Lowest level of a polyomino of 15 squares with free, hard and repulsive walls

· A B C ·
· D E F ·
G H I J ·
K L M N O

In the union of these 15 unit squares, a particle has the energy ∫|∇ψ|² + ∮αψ², so that ∂ψ/∂n + αψ = 0 on the boundary. Here α = 2 along the left of GK and the bottom of KLMNO; α = ∞ (hard, ψ = 0) along the top of G, the top of ABC and the right of CFJ; and α = 0 (free, or Neumann) on every other wall. Bound the lowest eigenvalue λ, in the continuum. How does λ respond to a change of one wall?

Bounds are rounded outwards (lower ones down, upper ones up). Gaps come from the printed bounds.

Along a straight run of squares, the energy per unit probability is at least the lowest level of an interval with the same length and end coefficients.

direction | runs | length | α at the ends | level ≥
along x | ABC, DEF | 3 | 0, ∞ | 0.274
along x | GHIJ | 4 | 2, ∞ | 0.491
along x | KLMNO | 5 | 0, 2 | 0.081
along y | ADHL, BEIM, CFJN | 4 | 2, ∞ | 0.491
along y | GK | 2 | 2, ∞ | 1.651
along y | O | 1 | 0, 2 | 1.159

No square's two runs are cheaper than L's, so slicing gives λ ≥ 0.572.

From above, try a piecewise bilinear ψ with these corner values:

 ·  0  0  0  0  ·
 · 13 13 11  0  ·
 0  0 20 16  0  ·
 3 11 17 14  0  2
 2  5  7  5  2  0

Summed over A to O, ∫|∇ψ|² = (1014 + 874 + 484 + 1054 + 274 + 1156 + 454 + 1306 + 112 + 1360 + 280 + 496 + 580 + 628 + 16)/6 = 5044/3 and ∫ψ² = (2028 + 1732 + 484 + 5188 + 8236 + 2212 + 652 + 5788 + 10156 + 2704 + 1126 + 3844 + 4450 + 1276 + 40)/36 = 12479/9. The integral of ψ² is 328/3 where α = 2. So λ ≤ 17100/12479 ≤ 1.371.

Hersch's method gives each shared edge its own number p, and adds p∫ψ² over that edge to the energy on one side and −p∫ψ² on the other, which changes nothing in total. Each square then separates into intervals with these Robin coefficients at their ends (α at walls), and λ is at least the lowest square's level. The table gives each interval's two coefficients and its ground state, with rounded constants and coordinates measured within the square, and adds up the exact levels, each rounded down.

square | x ends: ground state | y ends: ground state | level ≥
A | (0, 0.25): cos(0.480x) | (−0.74, ∞): sin(0.861(1−y)) | 0.230 + 0.740 = 0.970
B | (−0.25, 0.83): cos(0.558x + 0.42) | (−0.77, ∞): sin(0.812(1−y)) | 0.311 + 0.659 = 0.970
C | (−0.83, ∞): sin(0.702(1−x)) | (−0.83, ∞): sin(0.702(1−y)) | 0.492 + 0.492 = 0.984
D | (0, 0.1): cos(0.311x) | (0.26, 0.74): cos(0.938y − 0.27) | 0.096 + 0.880 = 0.976
E | (−0.1, 0.82): cos(0.715x + 0.14) | (−0.11, 0.77): cos(0.685y + 0.16) | 0.510 + 0.468 = 0.978
F | (−0.82, ∞): sin(0.722(1−x)) | (−0.14, 0.83): cos(0.681y + 0.20) | 0.520 + 0.463 = 0.983
G | (2, −1.44): sinh(1.41x + 0.88) | (0.27, ∞): sin(1.73(1−y)) | −1.991 + 2.978 = 0.987
H | (1.44, 0.03): cos(0.996x − 0.97) | (0.33, −0.26): sinh(0.124y + 0.40) | 0.991 − 0.016 = 0.975
I | (−0.03, 0.63): cos(0.694x + 0.043) | (0.43, 0.11): cos(0.704y − 0.55) | 0.481 + 0.495 = 0.976
J | (−0.63, ∞): sin(1.02(1−x)) | (−0.17, 0.14): cosh(0.233(1−y) + 0.69) | 1.031 − 0.055 = 0.976
K | (2, −0.55): sin(0.484x + 0.24) | (2, −0.27): sin(0.860y + 0.41) | 0.234 + 0.740 = 0.974
L | (0.55, −0.1): cos(0.585x − 0.75) | (2, −0.33): sin(0.799y + 0.38) | 0.342 + 0.638 = 0.980
M | (0.1, 0.47): cos(0.718x − 0.14) | (2, −0.43): sin(0.679y + 0.33) | 0.515 + 0.460 = 0.975
N | (−0.47, 0.17): cosh(0.649(1−x) + 0.27) | (2, 0.17): sin(1.18y + 0.53) | −0.421 + 1.393 = 0.972
O | (−0.17, 0): cosh(0.424(1−x)) | (2, 0): cos(1.08(1−y)) | −0.181 + 1.159 = 0.978

Hence λ ≥ 0.970, set by A and B. Subdividing tightens this. Each row below uses the optimal p on its grid for the lower bound, and Rayleigh–Ritz with piecewise biquadratic functions for the upper one. Graded parts grow as 1:3:5:… from both ends.

parts per side | numbers p | functions | lower | upper | gap/upper | time
1 | 21 | 63 | 0.977 | 1.177 | 17% | 10 ms
2 equal | 102 | 247 | 1.015 | 1.148 | 12% | 30 ms
4 graded | 444 | 975 | 1.059 | 1.121 | 5.5% | 60 ms
8 graded | 1848 | 3871 | 1.083 | 1.110 | 2.4% | 0.2 s
16 graded | 7536 | 15423 | 1.094 | 1.106 | 1.1% | 1.1 s

With a single wall changed, the same two methods give these enclosures of λ, for seven of the eight walls.

wall | α | lower | upper
bottom of KLMNO | 2 → 0 | 0.559 | 0.580
left of GK | 2 → 0 | 1.045 | 1.061
top of ABC | ∞ → 0 | 0.5410 | 0.5487
right of O | 0 → ∞ | 1.098 | 1.114
left of AD | 0 → ∞ | 1.309 | 1.316
top of O | 0 → ∞ | 1.103 | 1.118
right of CFJ | ∞ → 0 | 0.6738 | 0.6788